26 free fermions in a floor plan of eleven rectangles

· A B · ·
C D E F ·
G H I J K

The lettered columns are 3, 1, 1, 1 and 1 wide, and the rows, from the top, 2, 2 and 2 high. Spinless fermions fill the lowest 26 levels λₙ of the continuum −∇² in their union, which has hard walls. Bound each level and the total energy. Which particle numbers close a shell?

Bounds, including those on the gaps between levels, are rounded outwards (lower ones down, upper ones up). Gaps and percentages come from the printed bounds.

With area 30, the Li–Yau bound on the sum is 2π×26²/30 ≥ 141.5. Cutting the region into rectangles, and freeing each side that isn't entirely wall, lowers every level. A rectangle's levels are π² times the sum of (half-waves/length)² along x and y:

piece | size | hard on | levels/π²
AB | 2×2 | left, right, top | (1/2)² + (1/4)² = 5/16; (1/2)² + (3/4)² = 13/16; 1 + (1/4)² = 17/16; too high: 1 + (3/4)² = 25/16
CDEFGHIJ | 6×4 | left, bottom | (1/12)² + (1/8)² = 13/576; (1/4)² + (1/8)² = 5/64; (1/12)² + (3/8)² = 85/576; (5/12)² + (1/8)² = 109/576; (1/4)² + (3/8)² = 13/64; (5/12)² + (3/8)² = 181/576; (7/12)² + (1/8)² = 205/576; (1/12)² + (5/8)² = 229/576; (1/4)² + (5/8)² = 29/64; (7/12)² + (3/8)² = 277/576; (5/12)² + (5/8)² = 325/576; (3/4)² + (1/8)² = 37/64; (3/4)² + (3/8)² = 45/64; (7/12)² + (5/8)² = 421/576; (1/12)² + (7/8)² = 445/576; (1/4)² + (7/8)² = 53/64; (11/12)² + (1/8)² = 493/576; (5/12)² + (7/8)² = 541/576; (3/4)² + (5/8)² = 61/64; (11/12)² + (3/8)² = 565/576; (7/12)² + (7/8)² = 637/576; (13/12)² + (1/8)² = 685/576; too high: (11/12)² + (5/8)² = 709/576
K | 1×2 | right, bottom, top | (1/2)² + (1/2)² = 1/2; too high: (1/2)² + 1 = 5/4

Hard partitions raise every level:

piece | size | levels/π²
AB | 2×2 | (1/2)² + (1/2)² = 1/2; (1/2)² + 1 = 5/4; 1 + (1/2)² = 5/4; too high: 1 + 1 = 2
CDEFGHIJ | 6×4 | (1/6)² + (1/4)² = 13/144; (1/3)² + (1/4)² = 25/144; (1/6)² + (1/2)² = 5/18; (1/2)² + (1/4)² = 5/16; (1/3)² + (1/2)² = 13/36; (1/2)² + (1/2)² = 1/2; (2/3)² + (1/4)² = 73/144; (1/6)² + (3/4)² = 85/144; (1/3)² + (3/4)² = 97/144; (2/3)² + (1/2)² = 25/36; (5/6)² + (1/4)² = 109/144; (1/2)² + (3/4)² = 13/16; (5/6)² + (1/2)² = 17/18; (2/3)² + (3/4)² = 145/144; (1/6)² + 1 = 37/36; 1 + (1/4)² = 17/16; (1/3)² + 1 = 10/9; (1/2)² + 1 = 5/4; 1 + (1/2)² = 5/4; (5/6)² + (3/4)² = 181/144; (7/6)² + (1/4)² = 205/144; (2/3)² + 1 = 13/9; too high: 1 + (3/4)² = 25/16
K | 1×2 | 1 + (1/2)² = 5/4; too high: 1 + 1 = 2

Crouzeix–Raviart levels μₙ on triangles of diameter at most h give 1/λₙ ≤ 1/μₙ + (0.1893h)² (Liu). This proves λ₃₀ ≥ 15.2, which lets the Lehmann–Goerisch method turn 29 piecewise polynomial Ritz functions into lower bounds. Level by level, there are four lower bounds and two upper ones:

n | ≥ cut | ≥ enclosing 7×6 box | ≥ Liu | ≥ Lehmann | ≤ Ritz | ≤ partitioned
1 | 0.22 | 0.47 | 0.81 | 0.81980 | 0.81981 | 0.90
2 | 0.77 | 1.07 | 1.59 | 1.59947 | 1.59948 | 1.72
3 | 1.45 | 1.29 | 2.28 | 2.30322 | 2.30323 | 2.75
4 | 1.86 | 1.90 | 2.85 | 2.86957 | 2.86959 | 3.09
5 | 2.00 | 2.08 | 3.21 | 3.22832 | 3.22834 | 3.57
6 | 3.08 | 2.66 | 3.83 | 3.85420 | 3.85422 | 4.94
7 | 3.10 | 2.90 | 4.25 | 4.27791 | 4.27793 | 4.94
8 | 3.51 | 3.27 | 4.85 | 4.88203 | 4.88205 | 5.01
9 | 3.92 | 3.49 | 5.46 | 5.49918 | 5.49920 | 5.83
10 | 4.47 | 4.28 | 5.81 | 5.85165 | 5.85166 | 6.65
11 | 4.74 | 4.31 | 6.35 | 6.40024 | 6.40026 | 6.86
12 | 4.93 | 4.58 | 6.90 | 6.96165 | 6.96167 | 7.48
13 | 5.56 | 5.19 | 7.42 | 7.50452 | 7.50457 | 8.02
14 | 5.70 | 5.30 | 7.95 | 8.02571 | 8.02573 | 9.33
15 | 6.93 | 5.69 | 8.03 | 8.10920 | 8.10924 | 9.94
16 | 7.21 | 6.13 | 9.35 | 9.44961 | 9.44965 | 10.15
17 | 7.62 | 6.19 | 9.64 | 9.75490 | 9.75499 | 10.49
18 | 8.01 | 7.05 | 10.07 | 10.20690 | 10.20705 | 10.97
19 | 8.17 | 7.50 | 10.36 | 10.48646 | 10.48658 | 12.34
20 | 8.44 | 7.52 | 10.50 | 10.62806 | 10.62822 | 12.34
21 | 9.26 | 7.60 | 11.12 | 11.25224 | 11.25252 | 12.34
22 | 9.40 | 7.65 | 11.74 | 11.89081 | 11.89104 | 12.34
23 | 9.68 | 8.34 | 12.17 | 12.32653 | 12.32692 | 12.34
24 | 10.48 | 8.66 | 12.18 | 12.33696 | 12.33702 | 12.41
25 | 10.91 | 9.42 | 12.96 | 13.13774 | 13.13852 | 14.06
26 | 11.73 | 9.71 | 13.64 | 13.84367 | 13.84429 | 14.26

Below, bracketing sums the cut and partitioned columns, and the finer Liu row and the last row sum theirs. The other rows are separate runs. Rows with a polynomial degree use Lehmann–Goerisch and Ritz, on meshes that are plain or graded towards the re-entrant corners. Liu's totals are compared with the last upper bound.

method | size | total ≥ | total ≤ | gap/upper | time
bracketing | 3 and 3 pieces | 153 | 216 | 29% | –
Liu, h = 0.56 | 584 edges | 170.2 | – | 14% | 80 ms
Liu, h = 0.14 | 9680 edges | 195.3 | – | 1.1% | 1.6 s
degree 2 | 177 functions | no bound, as Ritz value 29 is 16.88 | 207.5 | – | 10 ms
degree 3 | 418 functions | 183 | 199 | 8.0% | 50 ms
degree 3, graded | 724 functions | 188.1 | 198.0 | 5.0% | 90 ms
degree 5, graded | 2946 functions | 197.5005 | 197.5038 | 0.0017% | 0.3 s

With λ₂₇ ≥ 14.42235, the lower bounds' mean spacing is 0.523. The widest proved gaps follow 15 particles (at least 1.34, or 2.6 spacings), 24 particles (at least 0.800, or 1.5 spacings) and one particle (at least 0.779, or 1.5 spacings). Even the narrowest, after 23 particles, is at least 0.010, so all 26 levels are simple.